Entropy of the five-colouring problem on a two-dimensional net with coordination 4 and 5

The infinite net has sites A, B and C in each cell (x,y). The bonds are A–A(0,1), A–B(−1,0), A–C, A–C(0,−1), B–B(0,1), B–C, C–C(0,1) and their translates, where a bare letter means cell 0. Each site has one of the colours a, b, c, d, e, and δᵢⱼ is 1 for equal colours and 0 otherwise. The Boltzmann weight has a factor (1 − δᵢⱼ) for each bond. Z sums these weights on a box of N sites with free boundaries. Bound p = lim (ln Z)/N, the entropy per site.

Bounds are rounded outwards (lower ones down, upper ones up). Gaps and percentages come from the printed numbers.

Label sublattices by y mod 3, and give the states a, b, c, d, e independent probabilities (0, 0, 1/2, 1/2, 0) on A₀, B₂ and C₁; (1/2, 0, 0, 0, 1/2) on A₁, B₀ and C₂; (0, 1, 0, 0, 0) on A₂, B₁ and C₀, which breaks no exclusion. No state has an entropy above p, so p ≥ 0.4620.

Order the sites by y, then x, then letter, and write the weight as a product of one factor W per site, which depends on that site and on a few earlier ones, its shield. Summing over the last site turns its W into a number R(shield), and so on backwards, so each site multiplies Z by between min R and max R. Moving a positive factor from some sites in one W to their translates in another leaves p unchanged, and can make R more even. Each site is numbered 0, and its shield 1, 2, … is the first k of its list, but always includes those before the semicolon, with which it interacts.
A: B(−1,0), C(0,−1), A(0,−1); B(0,−1), C(1,−1), C(−1,0), A(1,−1), A(−1,0)
B: B(0,−1); A, C(1,−1), A(1,−1), C(0,−1), B(−1,0), B(1,−1), C(2,−1)
C: B, A, C(0,−1); B(−1,0), C(−1,0), C(1,−1), A(−1,0), A(1,−1)
Shield states are listed up to permuting the colours. States that break an exclusion within the shield cannot occur, and are left out.

With nothing moved, only the sites that interact with site 0 matter.
A: With the exclusion already obeyed on 2–3, W = (1 − δ₀₁)(1 − δ₀₂)(1 − δ₀₃), so R(aab) = R(aba) = 3, R(abc) = 2.
B: W = (1 − δ₀₁), and R = 4 always.
C: With the exclusion already obeyed on 2–3, W = (1 − δ₀₁)(1 − δ₀₂)(1 − δ₀₃), so R(aab) = R(aba) = 3, R(abc) = 2.
Hence 2 × 4 × 2 ≤ e^(3p) ≤ 3 × 4 × 3, and 0.924 ≤ p ≤ 1.195.

At k = 4, move factors from 1,2 of A to 0,3 of B; 1,3 of A to 0,4 of B and 1,3 of B to 4,0 of C.
A: With the exclusion already obeyed on 2–3 and 2–4, W = (1 − δ₀₁)(1 − δ₀₂)(1 − δ₀₃) · (2/3)^(δ₁₂ + δ₁₃), and R = 3×2/3 = 2 always.
B: With the exclusion already obeyed on 1–4 and 3–4, W = (1 − δ₀₁) · (3/2)^(δ₀₃ + δ₀₄) · (9/8)^δ₁₃, so R(aaab) = R(abab) = R(abac) = 27/16 + 3×9/8 = 81/16, and otherwise R = 5.
C: With the exclusion already obeyed on 2–3 and 2–4, W = (1 − δ₀₁)(1 − δ₀₂)(1 − δ₀₃) · (8/9)^δ₀₄, so R(aabb) = R(abaa) = 3, R(aabc) = R(abac) = 8/9 + 2 = 26/9, R(abca) = R(abcc) = 2, R(abcd) = 8/9 + 1 = 17/9.
Hence 2 × 5 × 17/9 ≤ e^(3p) ≤ 2 × 81/16 × 3, and 0.979 ≤ p ≤ 1.138.

Next, arbitrary moved factors are optimized for each side separately, the lower one by a local search. The upper bound is then the Markov entropy decomposition, which replaces the entropy per site by that of a site given its shield. Gaps are relative to Δ ≈ 1.06, the midpoint of the best bounds.
k | shield states | p ≥ | p ≤ | gap/Δ | time
1 | 7 | 0.924 | 1.195 | 26% | 0.08 s
2 | 8 | 0.924 | 1.195 | 26% | 0.08 s
3 | 11 | 0.924 | 1.195 | 26% | 0.09 s
4 | 21 | 1.005 | 1.126 | 11% | 0.1 s
5 | 62 | 1.038 | 1.075 | 3.5% | 0.1 s
6 | 223 | 1.043 | 1.070 | 2.5% | 0.2 s
7 | 729 | 1.049 | 1.061 | 1.1% | 0.5 s
8 | 2,944 | 1.0519 | 1.0590 | 0.67% | 2 s

Adding C(1,−1) for A, C(0,−1) for B and C(−1,0) for C at k = 5 divides the gap by 3.3, while adding A for B at k = 2 doesn't change it to the digits shown. The Bethe approximation, 1.0888, lies 2.8% of Δ above the best upper bound. At k = 6, the upper bound is 1.195 with nothing moved, no better with one-site factors, 1.073 with pairs and 1.070 with triples, as with all factors.